Local energies of the spin-1 XXZ chain with single-ion anisotropy and a field along x

Each site n ∈ ℤ has a spin Sₙ of length 1 (ħ = 1), and

H = Σₙ [SˣₙSˣₙ₊₁ + SʸₙSʸₙ₊₁ + 0.25 [SᶻₙSᶻₙ₊₁ + (Sᶻₙ)²] − 1.5 Sˣₙ].

Bound the ground-state energy per site, e, by Barta's inequality with Jastrow functions.

Bounds are rounded outwards (lower ones down, upper ones up), but values after ≈ are rounded to the nearest. Gaps come from the printed bounds.

No pattern of turns by π about z, repeating every one or two sites, makes all off-diagonal elements negative. So replace each by minus its size, which gives an energy e′ ≤ e. The gaps below include e − e′. The ground state is then nonnegative, so for any ψ > 0, e′ is an average of the local energy Hψ/ψ per site over configurations, and at least its minimum. For spins of length s and z component m, put ψ = φ Π √binomial(2s, s + m). A step from m to m ± 1 then contributes s ∓ m in place of a square root. In patterns, +, 0 and − are m = 1, 0 and −1.

For φ = 1 the local energy is −1 on the repeated pattern +, −2.5 on 0, −2.375 on +0, −3.5 on +−, −2.75 on +0− and −2.9375 on +0+−, and a search of all patterns finds nothing lower than −3.5.

For φ = Πₙ u^((Sᶻₙ)²), lowering Sᶻₙ and raising Sᶻₙ₊₁ multiplies φ by u^(−2Sᶻₙ + 2Sᶻₙ₊₁ + 2); lowering Sᶻₙ, by u^(−2Sᶻₙ + 1) (with the values before the move).

pattern | local energy | at u = 9/8
+ | 0.5 − 1.5u⁻¹ | −0.8333
0 | −1.5u − u² | −2.9531
+0 | −0.875 − 0.75(u⁻¹ + u) | −2.3854
+− | −2u⁻² − 1.5u⁻¹ | −2.9136
+000 | −0.4375 − 0.375u⁻¹ − 1.125u − 0.5u² | −2.6693

Each piece of the local energy depends on at most two consecutive spins, so a configuration is a path through overlapping words, and the lowest is a cycle. The table shows a few, including the lowest from a search of them all, the pattern 0, so e ≥ −189/64 ≈ −2.9531.

A matrix-product state of bond dimension 32 gives e ≤ −1.2437. Each row below optimizes one factor for every product of z components of its type and of even degree. The factors printed above were simplified, so a row of the same type can do better. A gap is the distance to −1.2437 as a fraction of that bound's depth below the infinite-temperature energy of 1/6.

products | factors | e ≥ | gap | some lowest patterns | time
one site | 1 | −2.935 | 120% | 0, +− | 0.01 s
pairs, distance ≤ 1 | 2 | −2.553 | 93% | 0, +0−, +−0 | 0.01 s
pairs, distance ≤ 2 | 3 | −2.492 | 89% | 0, +−, ++−− | 0.01 s
pairs, distance ≤ 3 | 4 | −2.465 | 87% | 0, +0−+−, +−+−0 | 0.05 s
pairs, distance ≤ 4 | 5 | −2.460 | 86% | +, 0, +− | 0.4 s
degree ≤ 4, distance ≤ 2 | 8 | −2.478 | 88% | 0, +−, +−00 | 0.03 s
degree ≤ 4, distance ≤ 3 | 17 | −2.455 | 86% | 0, +−+−0, +−000 | 0.2 s

So local energies and that state give −2.455 ≤ e ≤ −1.2437. The lower bound comes from the optimized factors of the row “degree ≤ 4, distance ≤ 3”, by a separate certificate that is not printed. For comparison, locally translation-invariant density matrices on four spins give e ≥ −1.2494 (0.09 s), a gap of 0.0057, which is 213 times narrower than the 1.2113 of local energies. Altogether, with those density matrices, −1.2494 ≤ e ≤ −1.2437.